# A lower bound that keeps the on-site repulsion, by freezing one spin at a time: 6 electrons in 5 orbitals of H₂ beside the allyl anion, 4.15 Å apart

H₂ beside the allyl anion, stacked in parallel 4.15 Å apart (atoms 1 to 2 are the first one's). Bond lengths in Å: H1–H2 0.78; C3–C4, C4–C5 1.37. We keep 6 electrons in 5 atom-centred combinations of RHF/cc-pVDZ orbitals, and freeze the other 20. They are 1 = s(H1), 2 = s(H2), 3 = p(C3), 4 = p(C4), 5 = p(C5). Only the Coulomb integrals (pp|qq) are kept, and the mean field of the others is included in h.

H = Σ h_pq E_pq + ½ Σ (pq|rs) (E_pq E_rs − δ_qr E_ps), where E_pq = a†_p↑ a_q↑ + a†_p↓ a_q↓. It is defined by these rounded integrals, in units of 10 millihartree, with h_pq = h_qp and (pq|rs) = (qp|rs) = (rs|pq). Any others are zero.
h11 = −127, h22 = −127, h33 = −119, h44 = −131, h55 = −119, h12 = −31, h13 = −1, h15 = 1, h23 = 1, h25 = −1, h34 = −15, h35 = 3, h45 = −15
(11|11) = 78, (11|22) = 47, (11|33) = 13, (11|44) = 13, (11|55) = 12, (22|22) = 78, (22|33) = 12, (22|44) = 13, (22|55) = 13, (33|33) = 55, (33|44) = 32, (33|55) = 20, (44|44) = 63, (44|55) = 32, (55|55) = 55

Proved bounds are rounded outwards, gaps and percentages come from the printed bounds, and a number after “at most” is rounded up. Means, estimates and other approximate numbers below are rounded one at a time, so a list of them can miss its exact total in the last digit, and one that shows as zero may just be small.

The aim is to bound the lowest energy E of 6 electrons from below, by an argument whose matrices have only one row for each orbital. Write n1 = E_11, T12 = E_12 + E_21 and so on, and |A|² = A†A.

## A trial state

For an upper bound use a Gutzwiller state ψ. Start from the determinant with these molecular orbitals, given as unnormalized combinations of orbitals 1 to 5:
two electrons in each of (1, 1, 0, 0, 0), (1, −1, 50, 22, −5) and (−1, 1, −5, 22, 50)
Expand it in occupations of the original orbitals, and multiply each term by g_p for every doubly occupied p, with g = (0.8, 0.8, 0.6, 0.85, 0.6).
Summing exactly over its 81 determinants gives, for the occupations and the main hops,
⟨n1⟩ ≈ 1.00, ⟨n2⟩ ≈ 1.00, ⟨n3⟩ ≈ 1.51, ⟨n4⟩ ≈ 0.97, ⟨n5⟩ ≈ 1.51, ⟨T12⟩ ≈ 1.95, ⟨T34⟩ ≈ 1.37, ⟨T45⟩ ≈ 1.37
The one-electron part of H has the mean −846.30 and the repulsion 356.57, both rounded up, so E ≤ −489.73.

## Dropping the fluctuations

Measure the charges from round values near their means, δn = n − (1, 1, 1.5, 1, 1.5), and let W = ½ Σ (pp|qq) δn_p δn_q, summed over all p and q. Then
H − W = −522.25 + 9.5 n1 + 9.5 n2 + 23 n3 + 22.5 n4 + 23 n5 − 31 T12 − T13 + T15 + T23 − T25 − 15 T34 + 3 T35 − 15 T45
Call the matrix of this one-electron operator F. Its eigenvalues, rounded down and checked exactly, are −21.5, 2.96, 19.8, 40.69 and 45.53. The Coulomb matrix (pp|qq) is positive definite, so dropping W and filling the lowest levels gives Onsager's bound, E ≥ −522.25 − 2·21.5 + 2·2.96 + 2·19.8 = −519.73.

That is about 30.00 below the upper bound, and ⟨W⟩ in ψ accounts for 26.69 of it, because hopping keeps the charges fluctuating:
⟨δn1²⟩ ≈ 0.39, ⟨δn2²⟩ ≈ 0.39, ⟨δn3²⟩ ≈ 0.30, ⟨δn4²⟩ ≈ 0.41, ⟨δn5²⟩ ≈ 0.30

## How much on-site repulsion can be kept

The next argument can handle on-site terms ½ u_p δn_p², so take as much of them out of W as leaves the rest a sum of squares. Then Σ u_p c_p² can't exceed Σ (pp|qq) c_p c_q for any charges c that add up to zero. The tightest limits from moving one charge between two orbitals, along with the tightest for each orbital, are
u1 + u2 ≤ 62, u3 + u4 ≤ 54, u3 + u5 ≤ 70, u4 + u5 ≤ 54
W is smallest on a pattern of charges near c = (0, 0, −1, 2, −1), which gives the limit u3 + 4 u4 + u5 ≤ 146.
Each unit of u_p gains about ½ ⟨δn_p²⟩, and the estimates here use unrounded values. Equal values can go up to about 23.9, for an estimated gain of 21.4. By this estimate, it is better to spend where the fluctuation is largest for its coefficient in these limits. Within the limits from every possible c, we maximize a weighted sum of the √(u_p + ū), where ū is the limit for equal values. We try weighting by the fluctuations, and then by how fast each u_p raises the next argument's bound, and keep the u with the higher bound. Tuning numerically gives
u = (30, 30, 33, 17, 33), with an estimated gain of 25.2.
With these values, the rest of W is smallest on a pattern of charges near c = (0, 1, −2, 3, −2), which gives the limit u2 + 4 u3 + 9 u4 + 4 u5 ≤ 455.
The δn add up to zero, so eliminate δn5 from W′ = W − ½ Σ u_p δn_p² and complete the square in each of the others in turn. The weights are about 23, 0.96, 0.99 and 0.23, all positive, so W′ ≥ 0, and dropping it leaves a Hubbard model.

## Freezing one spin at a time

Let z_p = n_p − 1 and s_pσ = 2 a†_pσ a_pσ − 1, which is ±1. Then ½ u_p z_p² = Δ_p (1 + s_p↑ s_p↓), with Δ = u/4. Following Langer and Mattis, give half of this interaction to each spin. The up electrons then move in a potential ±Δ_p that the down electrons set:
K↑ = Σ M_pq (a†_p↑ a_q↑ − ½ δ_pq), with M_pq = f_pq + δ_pq Δ_p s_p↓,
and likewise for K↓. Off the diagonal, f = F. On it, f_pp = F_pp − u_p z̄_p − μ − v_p, where z̄ = z − δn is roughly the mean of z, and μ is a chemical potential, which is tuned, and usually puts zero between the filled and empty eigenvalues of f, or near a half-filled one. The terms v_p z_p are held back to cancel ones that the squares will produce, so v is adjusted to match those, both before and after the squares are rounded. Take
Δ = (7.5, 7.5, 8.25, 4.25, 8.25)
z̄ = (0, 0, 0.5, 0, 0.5)
μ = 26
v = (−0.2, −0.2, −4.8, 0.3, −4.7)
Then f has the diagonal (−16.3, −16.3, −14.7, −3.8, −14.8). The constant gains tr F + Σ Δ + ½ Σ u z̄² + μ Σ z, and becomes −522.25 + 87.5 + 35.75 + 8.25 + 26 = −364.75. So
H ≥ K↑ + K↓ − 364.75 − 0.2 z1 − 0.2 z2 − 4.8 z3 + 0.3 z4 − 4.7 z5

For two vectors χ and φ, let C = Σ χ_p a_p↑ and B = Σ (Mφ)_p a_p↑. The s_p↓ commute with every a_q↑, so B†B + BB† is just |Mφ|², and the terms with six fermion operators cancel between these two squares:
|wC + B|² + |wC† − B†|² = w² |χ|² + |Mφ|² + w ([C†, B] + [B†, C])
If the χ and φ run over dual bases, the commutators add up to 4K↑. Since s² = 1, |Mφ|² = φ·Qφ + 2 Σ Δ_p φ_p (fφ)_p s_p↓, where Q = f² + Δ². So, dividing by 4w and adding the two spins,
K↑ + K↓ ≥ −Σ (w |χ|² + φ·Qφ/w)/2 − Σ r_p z_p, with r_p = Δ_p Σ φ_p (fφ)_p/w,
where the unlabelled sums run over the basis, and each member has its own w > 0. Call the first sum the cost. The lower triangle of Q, rounded, is
1: 1285
2: 1009, 1285
3: 3, −3, 520
4: 0, 0, 233, 483
5: −3, 3, 135, 234, 523

## Choosing the basis

The simplest choice makes χ = φ each orbital in turn, with w = √Q_pp. The cost is then about 35.8 + 35.8 + 22.8 + 22.0 + 22.9 = 139.3, which would give about −504.1 if the terms in z still cancelled. That wastes the off-diagonal part of Q. Replacing the basis vector φ⁽ᵏ⁾ by φ⁽ᵏ⁾ − x φ⁽ʲ⁾, and χ⁽ʲ⁾ by χ⁽ʲ⁾ + x χ⁽ᵏ⁾, keeps the bases dual. To second order it is best at x = Q_jk/(w_j (w_j + w_k)), where it gains Q_jk²/(2 w_j w_k (w_j + w_k)). These are the pairs with a Q_jk that is not rounded to zero, or the twelve largest if there are more, worked out from the unrounded Q.

| j, k | x | estimated gain |
| --- | --- | --- |
| 1, 2 | 0.39 | 5.52 |
| 1, 3 | 0.00 | 0.00 |
| 1, 5 | 0.00 | 0.00 |
| 2, 3 | 0.00 | 0.00 |
| 2, 5 | 0.00 | 0.00 |
| 3, 4 | 0.23 | 1.20 |
| 3, 5 | 0.13 | 0.38 |
| 4, 5 | 0.24 | 1.22 |

No basis can bring the cost below the trace of √Q, which is about 129.5. That is reached when Σ w χχᵀ = √Q, so take the χ from completing squares in √Q, which to first order gives the x above. We choose the basis before the last adjustment of v, and so with a Q slightly different from the one shown. The dual vectors φ form a triangular matrix. Round it to one decimal, move entries below its diagonal by 0.1 where that lowers the cost, and drop those that gain almost nothing. The χ are then the exact duals of the φ, and are shown rounded. Each w is near √(φ·Qφ/|χ|²), and each cost (w |χ|² + φ·Qφ/w)/2 is rounded up.

| φ | χ | φ·Qφ | w | cost |
| --- | --- | --- | --- | --- |
| (1, 0, 0, 0, 0) | (1, 0.5, 0, 0, 0) | 1285 | 32 | 40.08 |
| (−0.5, 1, 0, 0, 0) | (0, 1, 0, 0, 0) | 597.6 | 24 | 24.45 |
| (0, 0, 1, 0, 0) | (0, 0, 1, 0.2, 0.14) | 520 | 22 | 23.48 |
| (0, 0, −0.2, 1, 0) | (0, 0, 0, 1, 0.2) | 410.3 | 20 | 20.66 |
| (0, 0, −0.1, −0.2, 1) | (0, 0, 0, 0, 1) | 436.4 | 21 | 20.9 |

They give r ≈ (−0.250, −0.250, −4.811, 0.346, −4.754). Since |z_p| ≤ 1, what is left of Σ (v_p − r_p) z_p is at least −0.22. Hence
E ≥ −364.75 − 40.08 − 24.45 − 23.48 − 20.66 − 20.9 − 0.22 = −494.54
which closes 84% of the gap between Onsager's bound and the upper bound.

## Where the slack is

The lower bound is at most 4.81 below the upper bound. Evaluating each nonnegative part in ψ shows where that slack lies.

| part | slack |
| --- | --- |
| W′, the repulsion that was dropped | 1.51 |
| the squares of the first row | 0.21 |
| the squares of the second row | 0.43 |
| the squares of the third row | 1.02 |
| the squares of the fourth row | 0.22 |
| the squares of the fifth row | 1.13 |
| rounding, and the leftover terms in z | 0.27 |
| rounding of the total and of the rows above | 0.02 |

## Result

So −494.54 ≤ E ≤ −489.73 is proved for this Hamiltonian. The window is 4.81 wide (about 48 millihartree). Diagonalizing in floating point gives E ≈ −489.78, which isn't part of the proof.

# The same method for 6 electrons in 5 orbitals of H₂ beside the allyl anion, 1.95 Å apart

H₂ beside the allyl anion, stacked in parallel 1.95 Å apart (atoms 1 to 2 are the first one's). Bond lengths in Å: H1–H2 0.78; C3–C4, C4–C5 1.37. We keep 6 electrons in 5 atom-centred combinations of RHF/cc-pVDZ orbitals, and freeze the other 20. They are 1 = s(H1), 2 = s(H2), 3 = p(C3), 4 = py(C4), 5 = p(C5). Only the Coulomb integrals (pp|qq) are kept, and the mean field of the others is included in h.

H = Σ h_pq E_pq + ½ Σ (pq|rs) (E_pq E_rs − δ_qr E_ps), where E_pq = a†_p↑ a_q↑ + a†_p↓ a_q↓. It is defined by these rounded integrals, in units of 10 millihartree, with h_pq = h_qp and (pq|rs) = (qp|rs) = (rs|pq). Any others are zero.
h11 = −162, h22 = −162, h33 = −140, h44 = −158, h55 = −140, h12 = −32, h13 = −9, h14 = −5, h15 = 4, h23 = 4, h24 = −5, h25 = −9, h34 = −14, h35 = 2, h45 = −14
(11|11) = 78, (11|22) = 47, (11|33) = 26, (11|44) = 26, (11|55) = 20, (22|22) = 78, (22|33) = 20, (22|44) = 26, (22|55) = 26, (33|33) = 56, (33|44) = 32, (33|55) = 20, (44|44) = 64, (44|55) = 32, (55|55) = 56

The aim is to bound the lowest energy E of 6 electrons from below, by an argument whose matrices have only one row for each orbital.

## A trial state

For an upper bound use a Gutzwiller state ψ. Start from the determinant with these molecular orbitals, given as unnormalized combinations of orbitals 1 to 5:
two electrons in each of (25, 25, 0, 1, 0), (5, −6, 50, 24, −5) and (−6, 5, −5, 24, 50)
Expand it in occupations of the original orbitals, and multiply each term by g_p for every doubly occupied p, with g = (0.8, 0.8, 0.65, 0.8, 0.65).
Summing exactly over its 100 determinants gives, for the occupations and the main hops,
⟨n1⟩ ≈ 1.06, ⟨n2⟩ ≈ 1.06, ⟨n3⟩ ≈ 1.47, ⟨n4⟩ ≈ 0.95, ⟨n5⟩ ≈ 1.47, ⟨T12⟩ ≈ 1.84, ⟨T13⟩ ≈ 0.43, ⟨T14⟩ ≈ 0.04, ⟨T24⟩ ≈ 0.04, ⟨T25⟩ ≈ 0.43, ⟨T34⟩ ≈ 1.37, ⟨T45⟩ ≈ 1.37
The one-electron part of H has the mean −1014.393 and the repulsion 450.693, both rounded up, so E ≤ −563.70.

## Dropping the fluctuations

Measure the charges from round values near their means, δn = n − (1, 1.1, 1.5, 0.9, 1.5), and let W = ½ Σ (pp|qq) δn_p δn_q, summed over all p and q. Then
H − W = −615.25 + 21.1 n1 + 24.2 n2 + 22.8 n3 + 18.2 n4 + 23.4 n5 − 32 T12 − 9 T13 − 5 T14 + 4 T15 + 4 T23 − 5 T24 − 9 T25 − 14 T34 + 2 T35 − 14 T45
Its eigenvalues, rounded down and checked exactly, are −14.15, 6.29, 16.65, 41.75 and 59.13. The Coulomb matrix (pp|qq) is positive definite, so dropping W and filling the lowest levels gives Onsager's bound, E ≥ −615.25 − 2·14.15 + 2·6.29 + 2·16.65 = −597.67.

That is about 33.97 below the upper bound, and ⟨W⟩ in ψ accounts for 29.34 of it, because hopping keeps the charges fluctuating:
⟨δn1²⟩ ≈ 0.40, ⟨δn2²⟩ ≈ 0.40, ⟨δn3²⟩ ≈ 0.32, ⟨δn4²⟩ ≈ 0.40, ⟨δn5²⟩ ≈ 0.32

## How much on-site repulsion can be kept

The next argument can handle on-site terms ½ u_p δn_p², so take as much of them out of W as leaves the rest a sum of squares. Then Σ u_p c_p² can't exceed Σ (pp|qq) c_p c_q for any charges c that add up to zero. The tightest limits from moving one charge between two orbitals, along with the tightest for each orbital, are
u1 + u2 ≤ 62, u3 + u4 ≤ 56, u3 + u5 ≤ 72, u4 + u5 ≤ 56
W is smallest on a pattern of charges near c = (0, 0, −1, 2, −1), which gives the limit u3 + 4 u4 + u5 ≤ 152.
Equal values can go up to about 25.1, for an estimated gain of 23.2. Tuning numerically gives
u = (27, 27, 25, 24, 25), with an estimated gain of 23.8.
With these values, the rest of W is smallest on a pattern of charges near c = (2, −2, −1, 0, 1), which gives the limit 4 u1 + 4 u2 + u3 + u5 ≤ 272.
The δn add up to zero, so eliminate δn5 from W′ = W − ½ Σ u_p δn_p² and complete the square in each of the others in turn. The weights are about 21, 2.8, 1.9 and 0.54, all positive, so W′ ≥ 0, and dropping it leaves a Hubbard model.

## Freezing one spin at a time

Take
Δ = (6.75, 6.75, 6.25, 6, 6.25)
z̄ = (0, 0.1, 0.5, −0.1, 0.5)
μ = 26
v = (−0.5, −0.3, −3.1, 0.2, −3.1)
Then f has the diagonal (−4.4, −4.2, −12.6, −5.6, −12). The constant gains tr F + Σ Δ + ½ Σ u z̄² + μ Σ z, and becomes −615.25 + 109.7 + 32 + 6.505 + 26 = −441.045. So
H ≥ K↑ + K↓ − 441.045 − 0.5 z1 − 0.3 z2 − 3.1 z3 + 0.2 z4 − 3.1 z5

The lower triangle of Q, rounded, is
1: 1211
2: 228, 1209
3: 103, 273, 495
4: 280, 279, 252, 509
5: 274, 96, 75, 243, 480

## Choosing the basis

The simplest choice makes χ = φ each orbital in turn, with w = √Q_pp. The cost is then about 34.8 + 34.8 + 22.2 + 22.6 + 21.9 = 136.3, which would give about −577.3 if the terms in z still cancelled. That wastes the off-diagonal part of Q. These are the pairs with a Q_jk that is not rounded to zero, or the twelve largest if there are more, worked out from the unrounded Q.

| j, k | x | estimated gain |
| --- | --- | --- |
| 1, 2 | 0.09 | 0.31 |
| 1, 3 | 0.05 | 0.12 |
| 1, 4 | 0.14 | 0.87 |
| 1, 5 | 0.14 | 0.87 |
| 2, 3 | 0.14 | 0.84 |
| 2, 4 | 0.14 | 0.86 |
| 2, 5 | 0.05 | 0.11 |
| 3, 4 | 0.25 | 1.41 |
| 3, 5 | 0.08 | 0.13 |
| 4, 5 | 0.24 | 1.35 |

No basis can bring the cost below the trace of √Q, which is about 130.4. That is reached when Σ w χχᵀ = √Q, so take the χ from completing squares in √Q, which to first order gives the x above.

| φ | χ | φ·Qφ | w | cost |
| --- | --- | --- | --- | --- |
| (1, 0, 0, 0, 0) | (1, 0.1, 0.01, 0.112, 0.122) | 1211 | 34 | 35.45 |
| (−0.1, 1, 0, 0, 0) | (0, 1, 0.1, 0.12, 0.02) | 1176 | 34 | 34.72 |
| (0, −0.1, 1, 0, 0) | (0, 0, 1, 0.2, 0.04) | 452.4 | 21 | 21.71 |
| (−0.1, −0.1, −0.2, 1, 0) | (0, 0, 0, 1, 0.2) | 360.4 | 19 | 19.37 |
| (−0.1, 0, 0, −0.2, 1) | (0, 0, 0, 0, 1) | 371.5 | 19 | 19.28 |

They give r ≈ (−0.46, −0.26, −3.15, 0.21, −3.16). Since |z_p| ≤ 1, what is left of Σ (v_p − r_p) z_p is at least −0.2. Hence
E ≥ −441.045 − 35.45 − 34.72 − 21.71 − 19.37 − 19.28 − 0.2 = −571.775
which closes 76% of the gap between Onsager's bound and the upper bound.

## Where the slack is

The lower bound is at most 8.08 below the upper bound.

| part | slack |
| --- | --- |
| W′, the repulsion that was dropped | 5.57 |
| the squares of the first row | 0.20 |
| the squares of the second row | 0.17 |
| the squares of the third row | 0.79 |
| the squares of the fourth row | 0.34 |
| the squares of the fifth row | 0.74 |
| rounding, and the leftover terms in z | 0.27 |

## Result

So, rounding outwards, −571.78 ≤ E ≤ −563.70 is proved for this Hamiltonian. The window is 8.08 wide (about 81 millihartree). Diagonalizing in floating point gives E ≈ −563.92, which isn't part of the proof.

# The same method for 6 electrons in 5 orbitals of H₂ beside the allyl anion, 1.65 Å apart

H₂ beside the allyl anion, stacked in parallel 1.65 Å apart (atoms 1 to 2 are the first one's). Bond lengths in Å: H1–H2 0.78; C3–C4, C4–C5 1.37. We keep 6 electrons in 5 atom-centred combinations of RHF/cc-pVDZ orbitals, and freeze the other 20. They are 1 = s(H1), 2 = s(H2), 3 = p(C3), 4 = py(C4), 5 = p(C5). Only the Coulomb integrals (pp|qq) are kept, and the mean field of the others is included in h.

H = Σ h_pq E_pq + ½ Σ (pq|rs) (E_pq E_rs − δ_qr E_ps), where E_pq = a†_p↑ a_q↑ + a†_p↓ a_q↓. It is defined by these rounded integrals, in units of 10 millihartree, with h_pq = h_qp and (pq|rs) = (qp|rs) = (rs|pq). Any others are zero.
h11 = −170, h22 = −170, h33 = −145, h44 = −166, h55 = −145, h12 = −33, h13 = −12, h14 = −9, h15 = 5, h23 = 5, h24 = −9, h25 = −12, h34 = −14, h35 = 2, h45 = −14
(11|11) = 79, (11|22) = 47, (11|33) = 29, (11|44) = 30, (11|55) = 22, (22|22) = 79, (22|33) = 22, (22|44) = 30, (22|55) = 29, (33|33) = 57, (33|44) = 32, (33|55) = 20, (44|44) = 64, (44|55) = 32, (55|55) = 57

The aim is to bound the lowest energy E of 6 electrons from below, by an argument whose matrices have only one row for each orbital.

## A trial state

For an upper bound use a Gutzwiller state ψ. Start from the determinant with these molecular orbitals, given as unnormalized combinations of orbitals 1 to 5:
two electrons in each of (10, 10, 0, 1, 0), (2, −3, 20, 9, −2) and (−3, 2, −2, 9, 20)
Expand it in occupations of the original orbitals, and multiply each term by g_p for every doubly occupied p, with g = (0.8, 0.8, 0.65, 0.8, 0.65).
Summing exactly over its 100 determinants gives, for the occupations and the main hops,
⟨n1⟩ ≈ 1.07, ⟨n2⟩ ≈ 1.07, ⟨n3⟩ ≈ 1.48, ⟨n4⟩ ≈ 0.90, ⟨n5⟩ ≈ 1.48, ⟨T12⟩ ≈ 1.81, ⟨T13⟩ ≈ 0.44, ⟨T14⟩ ≈ 0.11, ⟨T15⟩ ≈ −0.58, ⟨T23⟩ ≈ −0.58, ⟨T24⟩ ≈ 0.11, ⟨T25⟩ ≈ 0.44, ⟨T34⟩ ≈ 1.36, ⟨T45⟩ ≈ 1.36
The one-electron part of H has the mean −1059.90 and the repulsion 475.69, both rounded up, so E ≤ −584.21.

## Dropping the fluctuations

Measure the charges from round values near their means, δn = n − (1, 1.1, 1.5, 0.9, 1.5), and let W = ½ Σ (pp|qq) δn_p δn_q, summed over all p and q. Then
H − W = −641.915 + 24.7 n1 + 27.9 n2 + 24 n3 + 18.6 n4 + 24.7 n5 − 33 T12 − 12 T13 − 9 T14 + 5 T15 + 5 T23 − 9 T24 − 12 T25 − 14 T34 + 2 T35 − 14 T45
Its eigenvalues, rounded down and checked exactly, are −17.28, 12.65, 15.73, 42.81 and 65.96. The Coulomb matrix (pp|qq) is positive definite, so dropping W and filling the lowest levels gives Onsager's bound, E ≥ −641.915 − 2·17.28 + 2·12.65 + 2·15.73 = −619.715.

That is about 35.51 below the upper bound, and ⟨W⟩ in ψ accounts for 30.06 of it, because hopping keeps the charges fluctuating:
⟨δn1²⟩ ≈ 0.41, ⟨δn2²⟩ ≈ 0.40, ⟨δn3²⟩ ≈ 0.32, ⟨δn4²⟩ ≈ 0.40, ⟨δn5²⟩ ≈ 0.32

## How much on-site repulsion can be kept

The next argument can handle on-site terms ½ u_p δn_p², so take as much of them out of W as leaves the rest a sum of squares. Then Σ u_p c_p² can't exceed Σ (pp|qq) c_p c_q for any charges c that add up to zero. The tightest limits from moving one charge between two orbitals, along with the tightest for each orbital, are
u1 + u2 ≤ 64, u3 + u4 ≤ 57, u3 + u5 ≤ 74, u4 + u5 ≤ 57
W is smallest on a pattern of charges near c = (0, 0, −1, 2, −1), which gives the limit u3 + 4 u4 + u5 ≤ 154.
Equal values can go up to about 25.6, for an estimated gain of 23.6. Tuning numerically gives
u = (27, 27, 26, 24, 26), with an estimated gain of 24.0.
With these values, the rest of W is smallest on a pattern of charges near c = (3, −3, −2, 0, 2), which gives the limit 9 u1 + 9 u2 + 4 u3 + 4 u5 ≤ 704.
The δn add up to zero, so eliminate δn5 from W′ = W − ½ Σ u_p δn_p² and complete the square in each of the others in turn. The weights are about 20, 3.2, 1.2 and 0.67, all positive, so W′ ≥ 0, and dropping it leaves a Hubbard model.

## Freezing one spin at a time

Take
Δ = (6.75, 6.75, 6.5, 6, 6.5)
z̄ = (0, 0.1, 0.5, −0.1, 0.5)
μ = 28
v = (−0.6, −0.7, −3.2, 0.7, −3)
Then f has the diagonal (−2.7, −2.1, −13.8, −7.7, −13.3). The constant gains tr F + Σ Δ + ½ Σ u z̄² + μ Σ z, and becomes −641.915 + 119.9 + 32.5 + 6.755 + 28 = −454.76. So
H ≥ K↑ + K↓ − 454.76 − 0.6 z1 − 0.7 z2 − 3.2 z3 + 0.7 z4 − 3 z5

The lower triangle of Q, rounded, is
1: 1392
2: 119, 1389
3: 169, 419, 602
4: 489, 483, 336, 649
5: 418, 156, 22, 329, 588

## Choosing the basis

The simplest choice makes χ = φ each orbital in turn, with w = √Q_pp. The cost is then about 37.3 + 37.3 + 24.5 + 25.5 + 24.3 = 148.9, which would give about −603.7 if the terms in z still cancelled. That wastes the off-diagonal part of Q. These are the pairs with a Q_jk that is not rounded to zero, or the twelve largest if there are more, worked out from the unrounded Q.

| j, k | x | estimated gain |
| --- | --- | --- |
| 1, 2 | 0.04 | 0.07 |
| 1, 3 | 0.07 | 0.25 |
| 1, 4 | 0.21 | 2.00 |
| 1, 5 | 0.18 | 1.57 |
| 2, 3 | 0.18 | 1.55 |
| 2, 4 | 0.21 | 1.96 |
| 2, 5 | 0.07 | 0.22 |
| 3, 4 | 0.27 | 1.81 |
| 3, 5 | 0.02 | 0.01 |
| 4, 5 | 0.26 | 1.76 |

No basis can bring the cost below the trace of √Q, which is about 138.4. That is reached when Σ w χχᵀ = √Q, so take the χ from completing squares in √Q, which to first order gives the x above.

| φ | χ | φ·Qφ | w | cost |
| --- | --- | --- | --- | --- |
| (1, 0, 0, 0, 0) | (1, 0, 0.1, 0.22, 0.156) | 1392 | 36 | 38.83 |
| (0, 1, 0, 0, 0) | (0, 1, 0.2, 0.24, 0.05) | 1389 | 36 | 39.1 |
| (−0.1, −0.2, 1, 0, 0) | (0, 0, 1, 0.2, −0.04) | 475 | 21 | 22.25 |
| (−0.2, −0.2, −0.2, 1, 0) | (0, 0, 0, 1, 0.3) | 318 | 17 | 18.62 |
| (−0.1, 0, 0.1, −0.3, 1) | (0, 0, 0, 0, 1) | 396 | 20 | 19.9 |

They give r ≈ (−0.61, −0.72, −3.26, 0.64, −3.06). Since |z_p| ≤ 1, what is left of Σ (v_p − r_p) z_p is at least −0.21. Hence
E ≥ −454.76 − 38.83 − 39.1 − 22.25 − 18.62 − 19.9 − 0.21 = −593.67
which closes 73% of the gap between Onsager's bound and the upper bound.

## Where the slack is

The lower bound is at most 9.46 below the upper bound.

| part | slack |
| --- | --- |
| W′, the repulsion that was dropped | 6.03 |
| the squares of the first row | 0.28 |
| the squares of the second row | 0.42 |
| the squares of the third row | 1.00 |
| the squares of the fourth row | 0.50 |
| the squares of the fifth row | 0.92 |
| rounding, and the leftover terms in z | 0.29 |
| rounding of the total and of the rows above | 0.02 |

## Result

So −593.67 ≤ E ≤ −584.21 is proved for this Hamiltonian. The window is 9.46 wide (about 95 millihartree). Diagonalizing in floating point gives E ≈ −584.60, which isn't part of the proof.

# The same method for two Si–H σ bonds and one lone pair of the molecule C=C([SiH3])[SiH2]F

The molecule C₂H₇FSi₂ (SMILES C=C([SiH3])[SiH2]F, with its heavy atoms numbered from the left). Bond lengths in Å: Si4–H11, Si4–H12 1.46. We keep 6 electrons in 5 atom-centred combinations of RHF/6-31G* orbitals, and freeze the other 50. They are 1 = p(F), 2 = sp(Si4→H12), 3 = s(H12), 4 = sp(Si4→H11), 5 = s(H11). Only the Coulomb integrals (pp|qq) and the larger exchange integrals (pq|pq) are kept, and the mean field of the others is included in h.

H = Σ h_pq E_pq + ½ Σ (pq|rs) (E_pq E_rs − δ_qr E_ps), where E_pq = a†_p↑ a_q↑ + a†_p↓ a_q↓. It is defined by these rounded integrals, in units of 10 millihartree, with h_pq = h_qp and (pq|rs) = (qp|rs) = (rs|pq). Any others are zero.
h11 = −249, h22 = −187, h33 = −185, h44 = −186, h55 = −184, h12 = −7, h13 = 2, h14 = −1, h23 = −32, h24 = −8, h25 = −2, h34 = −2, h35 = −2, h45 = −32
(11|11) = 87, (11|22) = 29, (11|33) = 22, (11|44) = 29, (11|55) = 22, (22|22) = 49, (22|33) = 41, (22|44) = 38, (22|55) = 28, (33|33) = 79, (33|44) = 28, (33|55) = 21, (44|44) = 49, (44|55) = 41, (55|55) = 79
(24|24) = 4

The aim is to bound the lowest energy E of 6 electrons from below, by an argument whose matrices have only one row for each orbital.

## A trial state

For an upper bound use a Gutzwiller state ψ. Start from the determinant with these molecular orbitals, given as unnormalized combinations of orbitals 1 to 5:
two electrons in each of (25, 1, −1, 0, 0), (0, 36, 50, 2, −1) and (0, 2, −1, 36, 50)
Expand it in occupations of the original orbitals, and multiply each term by g_p for every doubly occupied p, with g = (0.7, 1, 0.7, 1, 0.7).
Summing exactly over its 100 determinants gives, for the occupations and the main hops,
⟨n1⟩ ≈ 1.99, ⟨n2⟩ ≈ 0.88, ⟨n3⟩ ≈ 1.13, ⟨n4⟩ ≈ 0.88, ⟨n5⟩ ≈ 1.12, ⟨T12⟩ ≈ 0.22, ⟨T23⟩ ≈ 1.94, ⟨T24⟩ ≈ 0.15, ⟨T45⟩ ≈ 1.95
The one-electron part of H has the mean −1366.09 and the repulsion 501.99, both rounded up, so E ≤ −864.10.

## Dropping the fluctuations

Measure the charges from round values near their means, δn = n − (2, 0.9, 1.1, 0.9, 1.1), and let W = ½ Σ (pp|qq) δn_p δn_q, summed over all p and q. Each exchange integral contributes ½ (pq|pq)(T_pq² − n_p − n_q) to H. Centre its square in the same way, and let
X = 2(T24 − 0.1)²
Then
H − W − X = −703.31 − 17.9 n1 − 1.3 n2 − 8.4 n3 − 0.3 n4 − 7.4 n5 − 7 T12 + 2 T13 − T14 − 32 T23 − 7.6 T24 − 2 T25 − 2 T34 − 2 T35 − 32 T45
Its eigenvalues, rounded down and checked exactly, are −43.55, −30.37, −18.32, 25.44 and 31.47. The Coulomb matrix (pp|qq) is positive definite, so dropping W and X and filling the lowest levels gives Onsager's bound, E ≥ −703.31 − 2·43.55 − 2·30.37 − 2·18.32 = −887.79.

That is about 23.69 below the upper bound, and ⟨W⟩ in ψ accounts for 19.24 of it, because hopping keeps the charges fluctuating:
⟨δn1²⟩ ≈ 0.01, ⟨δn2²⟩ ≈ 0.41, ⟨δn3²⟩ ≈ 0.41, ⟨δn4²⟩ ≈ 0.41, ⟨δn5²⟩ ≈ 0.41

## How much on-site repulsion can be kept

The next argument can handle on-site terms ½ u_p δn_p², so take as much of them out of W as leaves the rest a sum of squares. Then Σ u_p c_p² can't exceed Σ (pp|qq) c_p c_q for any charges c that add up to zero. The tightest limits from moving one charge between two orbitals, along with the tightest for each orbital, are
u1 + u2 ≤ 78, u2 + u3 ≤ 46, u2 + u4 ≤ 22, u2 + u5 ≤ 72, u4 + u5 ≤ 46
W is smallest on a pattern of charges near c = (0, 4, −1, −4, 1), which gives the limit 16 u2 + u3 + 16 u4 + u5 ≤ 260.
Equal values can go up to about 7.6, for an estimated gain of 6.3. Tuning numerically gives
u = (71, 2, 38, 2, 38), with an estimated gain of 16.7.
With these values, the rest of W is smallest on a pattern of charges near c = (2, −1, 0, −1, 0), which gives the limit 4 u1 + u2 + u4 ≤ 290.
The δn add up to zero, so eliminate δn5 from W′ = W − ½ Σ u_p δn_p² and complete the square in each of the others in turn. The weights are about 6.5, 0.62, 2.6 and 0.33, all positive, so W′ ≥ 0, and dropping it leaves a Hubbard model.

## Freezing one spin at a time

Take
Δ = (17.75, 0.5, 9.5, 0.5, 9.5)
z̄ = (1, −0.1, 0.1, −0.1, 0.1)
μ = 4
v = (−17.2, 0.1, −1.5, 0.1, −1.2)
Then f has the diagonal (−75.7, −5.2, −14.7, −4.2, −14). The constant gains tr F + Σ Δ + ½ Σ u z̄² + μ Σ z, and becomes −703.31 − 35.3 + 37.75 + 35.9 + 4 = −660.96. So
H ≥ K↑ + K↓ − 660.96 − 17.2 z1 + 0.1 z2 − 1.5 z3 + 0.1 z4 − 1.2 z5

The lower triangle of Q, rounded, is
1: 6100
2: 510, 1162
3: 45, 642, 1342
4: 129, 206, 343, 1105
5: 42, 346, 185, 602, 1318

## Choosing the basis

The simplest choice makes χ = φ each orbital in turn, with w = √Q_pp. The cost is then about 78.1 + 34.1 + 36.6 + 33.2 + 36.3 = 218.3, which would give about −879.3 if the terms in z still cancelled. That wastes the off-diagonal part of Q. These are the pairs with a Q_jk that is not rounded to zero, or the twelve largest if there are more, worked out from the unrounded Q.

| j, k | x | estimated gain |
| --- | --- | --- |
| 1, 2 | 0.06 | 0.44 |
| 1, 3 | 0.01 | 0.00 |
| 1, 4 | 0.01 | 0.03 |
| 1, 5 | 0.00 | 0.00 |
| 2, 3 | 0.27 | 2.33 |
| 2, 4 | 0.09 | 0.28 |
| 2, 5 | 0.14 | 0.69 |
| 3, 4 | 0.13 | 0.69 |
| 3, 5 | 0.07 | 0.18 |
| 4, 5 | 0.26 | 2.16 |

No basis can bring the cost below the trace of √Q, which is about 211.6. That is reached when Σ w χχᵀ = √Q, so take the χ from completing squares in √Q, which to first order gives the x above.

| φ | χ | φ·Qφ | w | cost |
| --- | --- | --- | --- | --- |
| (1, 0, 0, 0, 0) | (1, 0.1, 0.03, 0, 0.01) | 6099.6 | 78 | 78.53 |
| (−0.1, 1, 0, 0, 0) | (0, 1, 0.3, 0.03, 0.11) | 1121 | 32 | 35.17 |
| (0, −0.3, 1, 0, 0) | (0, 0, 1, 0.1, 0.03) | 1062 | 32 | 32.77 |
| (0, 0, −0.1, 1, 0) | (0, 0, 0, 1, 0.3) | 1049.5 | 31 | 33.83 |
| (0, −0.1, 0, −0.3, 1) | (0, 0, 0, 0, 1) | 1011.6 | 32 | 31.81 |

They give r ≈ (−17.2582, 0.0711, −1.4978, 0.0760, −1.2469). Since |z_p| ≤ 1, what is left of Σ (v_p − r_p) z_p is at least −0.17. Hence
E ≥ −660.96 − 78.53 − 35.17 − 32.77 − 33.83 − 31.81 − 0.17 = −873.24
which closes 61% of the gap between Onsager's bound and the upper bound.

## Where the slack is

The lower bound is at most 9.14 below the upper bound.

| part | slack |
| --- | --- |
| W′, the repulsion that was dropped | 2.54 |
| X, the exchange squares | 1.97 |
| the squares of the first row | 2.61 |
| the squares of the second row | 0.55 |
| the squares of the third row | 0.31 |
| the squares of the fourth row | 0.57 |
| the squares of the fifth row | 0.33 |
| rounding, and the leftover terms in z | 0.25 |
| rounding of the total and of the rows above | 0.01 |

## Result

So −873.24 ≤ E ≤ −864.10 is proved for this Hamiltonian. The window is 9.14 wide (about 91 millihartree). Diagonalizing in floating point gives E ≈ −864.18, which isn't part of the proof.